Moment hierarchy for the spin-2 Heisenberg model on a six-coordinated tetragonal net, J = (1, −1)

Spins 2 sit on an infinite six-coordinated tetragonal net. Its 3D cell has four sites (A1 to A4), and A4(−1,0,1) is A4 shifted by (−1,0,1) cells. Each cell's twelve bonds form two symmetry classes:
class 1, J₁ = 1: A1–A4(−1,0,1), A1–A4(−1,0,−1), A2–A3(0,−1,1), A2–A3(0,−1,−1) (making chains)
class 2, J₂ = −1: A1–A2, A1–A2(0,0,1), A1–A3, A1–A3(0,0,1), A2–A4, A2–A4(0,0,−1), A3–A4, A3–A4(0,0,−1) (making one-dimensional strands)
H = Σ J Sᵢ·Sⱼ counts each bond once, with ħ = 1. Bound the ground-state energy per site, e.

Bounds and proved ranges are rounded outwards (lower ends down, upper ends up). Gaps and percentages come from the printed numbers.

Let c₁, c₂ be the means of ⟨S·S⟩ over each class. Then e = c₁ − 2c₂. Adding angular momenta shows −c₂ ≥ −4 on a bond and 2c₁ ≥ −10 on a two-arm star (A1, A4(−1,0,1), A4(−1,0,−1)). Multiplying by 2 and 0.5 and summing gives e ≥ −13.0000.

Any state bounds e from above. These repeat a unit along the given cell vectors, perhaps with commuting or disjoint gates on top, so that interval arithmetic can evaluate them on the infinite lattice.
optimized unit | repeated by | e ≤
eight unentangled spins | (1,1,0) (1,−1,0) (0,0,1) | −12 + 10⁻⁶
eight spins with 24 commuting gates exp(−iθSᶻSᶻ), one a bond, in local axes | (1,1,0) (1,−1,0) (0,0,1) | −12.1727
four 6-site clusters | (1,1,1) (1,−1,1) (0,0,3) | −12.1465
four 6-site clusters joined by twelve 2-site gates | (1,1,1) (1,−1,1) (0,0,3) | −12.1761

The matrix ⟨P†Q⟩ over any list of operators is positive semidefinite in every state. A ground state averaged over symmetries keeps its energy, so entries can be equated under translations and 16 point operations, and many vanish or coincide by spin symmetries and time reversal. Optimizing over the remaining entries, or moments, is a semidefinite program, whose dual certificate is verified in interval arithmetic. The list is centred on A1, with 1 included, and reach is the sum of an operator's sites' distances from the centre, in bonds. For example, with A1, A4(−1,0,1), A2 as sites 0 to 2, the matrix's real part, summed over components, includes
P \ Q | S₀ | S₁ | S₂ | iS₀×S₁ | iS₀×S₂
S₀ | 6 | c₁ | c₂ | −c₁ | −c₂
S₁ | c₁ | 6 | ⟨S₁·S₂⟩ | c₁ | 0
S₂ | c₂ | ⟨S₁·S₂⟩ | 6 | 0 | c₂
iS₀×S₁ | −c₁ | c₁ | 0 | 36 − c₁ − ⟨(S₀·S₁)²⟩ | 6⟨S₁·S₂⟩ − Re⟨(S₀·S₁)(S₀·S₂)⟩
iS₀×S₂ | −c₂ | 0 | c₂ | 6⟨S₁·S₂⟩ − Re⟨(S₀·S₁)(S₀·S₂)⟩ | 36 − c₂ − ⟨(S₀·S₂)²⟩

rung | operators added (how many) | moments | e ≥ | relative gap to −12.1761 | uncertified c₁, c₂ | seconds
1 | Sᵢ to reach 1 (7) | 8 | −18.0001 | 48% | −6.00, 6.00 | <0.1
2 | Sᵢ to reach 2 (30) | 46 | −18.0001 | 48% | −6.00, 6.00 | <0.1
3 | Sᵢ·Sⱼ on bonds to reach 3 (36) | 149 | −18.0001 | 48% | −6.00, 6.00 | <0.1
4 | Sᵢ×Sⱼ on bonds to reach 3 (36) | 336 | −12.3632 | 1.5% | −4.49, 3.94 | 0.2
5 | rank-2 SᵢSⱼ on bonds to reach 3 (36) | 336 | −12.3632 | 1.5% | −4.49, 3.94 | 0.2
6 | products of spins two steps apart to reach 2 (114) | 1176 | −12.2837 | 0.88% | −4.39, 3.95 | 1
7 | three-spin products to reach 2 (60) | 1255 | −12.2733 | 0.80% | −4.38, 3.94 | 2
8 | Sᵢ to reach 4 (182); Sᵢ·Sⱼ on bonds to reach 5 (144) | 3747 | −12.2252 | 0.40% | −4.35, 3.94 | 23
Rank 2 is the symmetric traceless part of the tensor product, and pairs two steps apart get all three products. Three-spin products live on connected triples, as Sᵢ(Sⱼ·Sₖ) and Sᵢ·(Sⱼ×Sₖ). The levels of a bond require −c₂ ≥ −4, but rungs 1, 2 and 3 have −6.00, −6.00 and −6.00. Rung 4 has −3.94.

Starting from rung 7's −12.2733, each group of operators is either dropped or extended by one shell, and the extensions' gains were used to choose rung 8:
operators | e ≥ if dropped | next reach (how many) | moments | e ≥ if extended
Sᵢ | −12.3802 | 3 (85) | 1622 | −12.2405
Sᵢ·Sⱼ on bonds | −12.2769 | 5 (144) | 2130 | −12.2728
Sᵢ×Sⱼ on bonds | −12.3182 | 5 (144) | 3003 | −12.2453
rank-2 SᵢSⱼ on bonds | −12.2734 | not run | – | –
products of spins two steps apart | −12.3017 | not run | – | –
three-spin products | −12.2837 | 3 (180) | 2299 | −12.2690
Dropping Sᵢ costs most, 0.1069 or 110% of that rung's gap. Of the extensions that were run, that of Sᵢ gains most, 0.0328 or 34% of that rung's gap. Adding Sᵢ×Sⱼ on bonds gained 5.6369 at first, but only 0.0449 of that is lost by dropping them now.

Rung 8 raises the −13.0000 worked out above to −12.2252, with a separate certificate that isn't printed. So −12.2252 ≤ e ≤ −12.1761, which is 0.1761 to 0.2252 below the unentangled state's −12. Quantum Monte Carlo on 768 sites at temperature 1/20 gives an uncertified −12.1946 ± 0.0025. Minimizing and maximizing a mean under rung 7 and e ≤ −12.1761 bounds it too.
symmetry-averaged mean | rung 8, uncertified | best trial state | proved range
c₁ | −4.348 | −4.302 | −4.544 to −4.180
c₂ | 3.939 | 3.937 | ≥ 3.816
S·S on A1–A1(0,0,1) (2 steps) | 3.933 | not run | ≥ 3.715
S·S on A1–A4 (2 steps) | 3.932 | not run | ≥ 3.715
S·S on A1–A4(−1,0,0) (3 steps) | −3.972 | not run | −4.432 to −3.508
S·S on A1–A2(0,0,−1) (3 steps) | 3.942 | not run | ≥ 3.697
S·S on A1–A4(0,0,2) (4 steps) | 3.945 | not run | not run

At other values of the spin S, rung 7 and a state with commuting gates, its repeating unit and angles chosen afresh for each row, give these bounds, beside the rung's uncertified means, all divided by S²:
S | e/S² ≥ | e/S² ≤ | relative gap | c₁ | c₂ | S·S on A1–A1(0,0,1)
1/2 | −3.3327 | −3.1952 | 4.3% | −1.48 | 0.93 | 0.93
1 | −3.1475 | −3.0896 | 1.9% | −1.21 | 0.97 | 0.97
3/2 | −3.0936 | −3.0582 | 1.2% | −1.13 | 0.98 | 0.98
5/2 | −3.0538 | −3.0342 | 0.65% | −1.08 | 0.99 | 0.99
3 | −3.0444 | −3.0284 | 0.53% | −1.06 | 0.99 | 0.99